Pair creation of bosons on a graph of six sites and six bonds

The a are boson annihilation operators. Enclose the lowest eigenvalue E₀ of
  (a) H = 6a₁†a₁ + 10a₂†a₂ + 6a₃†a₃ + 6a₄†a₄ + 10a₅†a₅ + 6a₆†a₆ + (2a₁a₂ + 2a₂a₃ + a₂a₄ + a₃a₅ + 2a₄a₅ + 2a₅a₆ + h.c.)
  (b) H = 3a₁†a₁ + 6a₂†a₂ + 5a₃†a₃ + 5a₄†a₄ + 6a₅†a₅ + 3a₆†a₆ + (a₁a₂ + a₂a₃ + a₂a₄ + a₃a₅ + a₄a₅ + a₅a₆ + h.c.)
  (c) H = 7a₁†a₁ + 7a₂†a₂ + 7a₃†a₃ + 7a₄†a₄ + 7a₅†a₅ + 7a₆†a₆ + (a₁a₂ + 2a₂a₃ + 2a₂a₄ + 2a₃a₅ + 2a₄a₅ + a₅a₆ + h.c.)

Bounds are rounded outwards (lower ones down, upper ones up). Percentages come from the rounded numbers as printed.

(a) Write |A|² for A†A, and share each pair term between the squares of its two sites:
  |10a₁ + a₂†|² = 1 + 100a₁†a₁ + a₂†a₂ + (10a₁a₂ + h.c.)
  |3a₁† + 18a₂ + 3a₃† + a₄†|² = 19 + 9a₁†a₁ + 324a₂†a₂ + 9a₃†a₃ + a₄†a₄ + (54a₁a₂ + 9a₃†a₁ + 3a₄†a₁ + 54a₂a₃ + 18a₂a₄ + 3a₄†a₃ + h.c.)
  |a₂† + 10a₃ + a₅†|² = 2 + a₂†a₂ + 100a₃†a₃ + a₅†a₅ + (10a₂a₃ + a₅†a₂ + 10a₃a₅ + h.c.)
  |a₂† + 10a₄ + a₅†|² = 2 + a₂†a₂ + 100a₄†a₄ + a₅†a₅ + (10a₂a₄ + a₅†a₂ + 10a₄a₅ + h.c.)
  |a₃† + 3a₄† + 18a₅ + 3a₆†|² = 19 + a₃†a₃ + 9a₄†a₄ + 324a₅†a₅ + 9a₆†a₆ + (3a₄†a₃ + 18a₃a₅ + 3a₆†a₃ + 54a₄a₅ + 9a₆†a₄ + 54a₅a₆ + h.c.)
  |a₅† + 10a₆|² = 1 + a₅†a₅ + 100a₆†a₆ + (10a₅a₆ + h.c.)
Subtracting these from H with weights 1/20, 1/36, 1/20, 1/20, 1/36, 1/20 leaves R, where
  180R = −244 + 135a₁†a₁ + 153a₂†a₂ + 130a₃†a₃ + 130a₄†a₄ + 153a₅†a₅ + 135a₆†a₆ − (45a₃†a₁ + 15a₄†a₁ + 18a₅†a₂ + 30a₄†a₃ + 15a₆†a₃ + 45a₆†a₄ + h.c.).
Its quadratic part is diagonally dominant, hence nonnegative, so E₀ ≥ −61/45 ≥ −1.3556.

For an upper bound, take (16 − 2a₁†a₂† − 2a₂†a₃† − a₂†a₄† − a₃†a₅† − 2a₄†a₅† − 2a₅†a₆†)|0⟩. With amplitudes v₀ and vᵢⱼ, pair couplings g and frequencies ω, the energy is 2v₀Σ gᵢⱼvᵢⱼ + Σ (ωᵢ + ωⱼ)vᵢⱼ² over the squared norm. So ⟨H⟩ = [32·(−18) + 16·4 + 16·4 + 16 + 16 + 16·4 + 16·4]/274 = −144/137 ≤ −1.0510.

Hence −1.3556 ≤ E₀ ≤ −1.0510, a gap of 29% of the trial energy's depth below the vacuum (at 0). Numerically (uncertified) E₀ ≈ −1.1774, so the lower bound has 59% of the slack.

(b) Take
  |4a₁ + a₂†|² = 1 + 16a₁†a₁ + a₂†a₂ + (4a₁a₂ + h.c.)
  |a₁† + 10a₂ + a₃† + a₄†|² = 3 + a₁†a₁ + 100a₂†a₂ + a₃†a₃ + a₄†a₄ + (10a₁a₂ + a₃†a₁ + a₄†a₁ + 10a₂a₃ + 10a₂a₄ + a₄†a₃ + h.c.)
  |a₂† + 8a₃ + a₅†|² = 2 + a₂†a₂ + 64a₃†a₃ + a₅†a₅ + (8a₂a₃ + a₅†a₂ + 8a₃a₅ + h.c.)
  |a₂† + 8a₄ + a₅†|² = 2 + a₂†a₂ + 64a₄†a₄ + a₅†a₅ + (8a₂a₄ + a₅†a₂ + 8a₄a₅ + h.c.)
  |a₃† + a₄† + 10a₅ + a₆†|² = 3 + a₃†a₃ + a₄†a₄ + 100a₅†a₅ + a₆†a₆ + (a₄†a₃ + 10a₃a₅ + a₆†a₃ + 10a₄a₅ + a₆†a₄ + 10a₅a₆ + h.c.)
  |a₅† + 4a₆|² = 1 + a₅†a₅ + 16a₆†a₆ + (4a₅a₆ + h.c.)
Subtracting these from H with weights 1/8, 1/20, 1/16, 1/16, 1/20, 1/8 leaves R, where
  40R = −32 + 38a₁†a₁ + 30a₂†a₂ + 36a₃†a₃ + 36a₄†a₄ + 30a₅†a₅ + 38a₆†a₆ − (2a₃†a₁ + 2a₄†a₁ + 5a₅†a₂ + 4a₄†a₃ + 2a₆†a₃ + 2a₆†a₄ + h.c.).
Its quadratic part is diagonally dominant, hence nonnegative, so E₀ ≥ −4/5 = −0.8.

For an upper bound, take (11 − a₁†a₂† − a₂†a₃† − a₂†a₄† − a₃†a₅† − a₄†a₅† − a₅†a₆†)|0⟩. So ⟨H⟩ = [22·(−6) + 9 + 11 + 11 + 11 + 11 + 9]/127 = −70/127 ≤ −0.5511.

Hence −0.8 ≤ E₀ ≤ −0.5511, a gap of 45% of the trial energy's depth below the vacuum (at 0). Numerically E₀ ≈ −0.6110, so the lower bound has 76% of the slack.

(c) Take
  |12a₁ + a₂†|² = 1 + 144a₁†a₁ + a₂†a₂ + (12a₁a₂ + h.c.)
  |a₁† + 12a₂ + 2a₃† + 2a₄†|² = 9 + a₁†a₁ + 144a₂†a₂ + 4a₃†a₃ + 4a₄†a₄ + (12a₁a₂ + 2a₃†a₁ + 2a₄†a₁ + 24a₂a₃ + 24a₂a₄ + 4a₄†a₃ + h.c.)
  |a₂† + 6a₃ + a₅†|² = 2 + a₂†a₂ + 36a₃†a₃ + a₅†a₅ + (6a₂a₃ + a₅†a₂ + 6a₃a₅ + h.c.)
  |a₂† + 6a₄ + a₅†|² = 2 + a₂†a₂ + 36a₄†a₄ + a₅†a₅ + (6a₂a₄ + a₅†a₂ + 6a₄a₅ + h.c.)
  |2a₃† + 2a₄† + 12a₅ + a₆†|² = 9 + 4a₃†a₃ + 4a₄†a₄ + 144a₅†a₅ + a₆†a₆ + (4a₄†a₃ + 24a₃a₅ + 2a₆†a₃ + 24a₄a₅ + 2a₆†a₄ + 12a₅a₆ + h.c.)
  |a₅† + 12a₆|² = 1 + a₅†a₅ + 144a₆†a₆ + (12a₅a₆ + h.c.)
Subtracting these from H with weights 1/24, 1/24, 1/6, 1/6, 1/24, 1/24 leaves R, where
  24R = −36 + 23a₁†a₁ + 15a₂†a₂ + 16a₃†a₃ + 16a₄†a₄ + 15a₅†a₅ + 23a₆†a₆ − (2a₃†a₁ + 2a₄†a₁ + 8a₅†a₂ + 8a₄†a₃ + 2a₆†a₃ + 2a₆†a₄ + h.c.).
Its quadratic part is diagonally dominant, hence nonnegative, so E₀ ≥ −3/2 = −1.5.

For an upper bound, take (15 − a₁†a₂† − 2a₂†a₃† − 2a₂†a₄† − 2a₃†a₅† − 2a₄†a₅† − a₅†a₆†)|0⟩. So ⟨H⟩ = [30·(−18) + 14 + 14·4 + 14·4 + 14·4 + 14·4 + 14]/243 = −32/27 ≤ −1.1851.

Hence −1.5 ≤ E₀ ≤ −1.1851, a gap of 27% of the trial energy's depth below the vacuum (at 0). Numerically E₀ ≈ −1.4149, so the upper bound has 73% of the slack.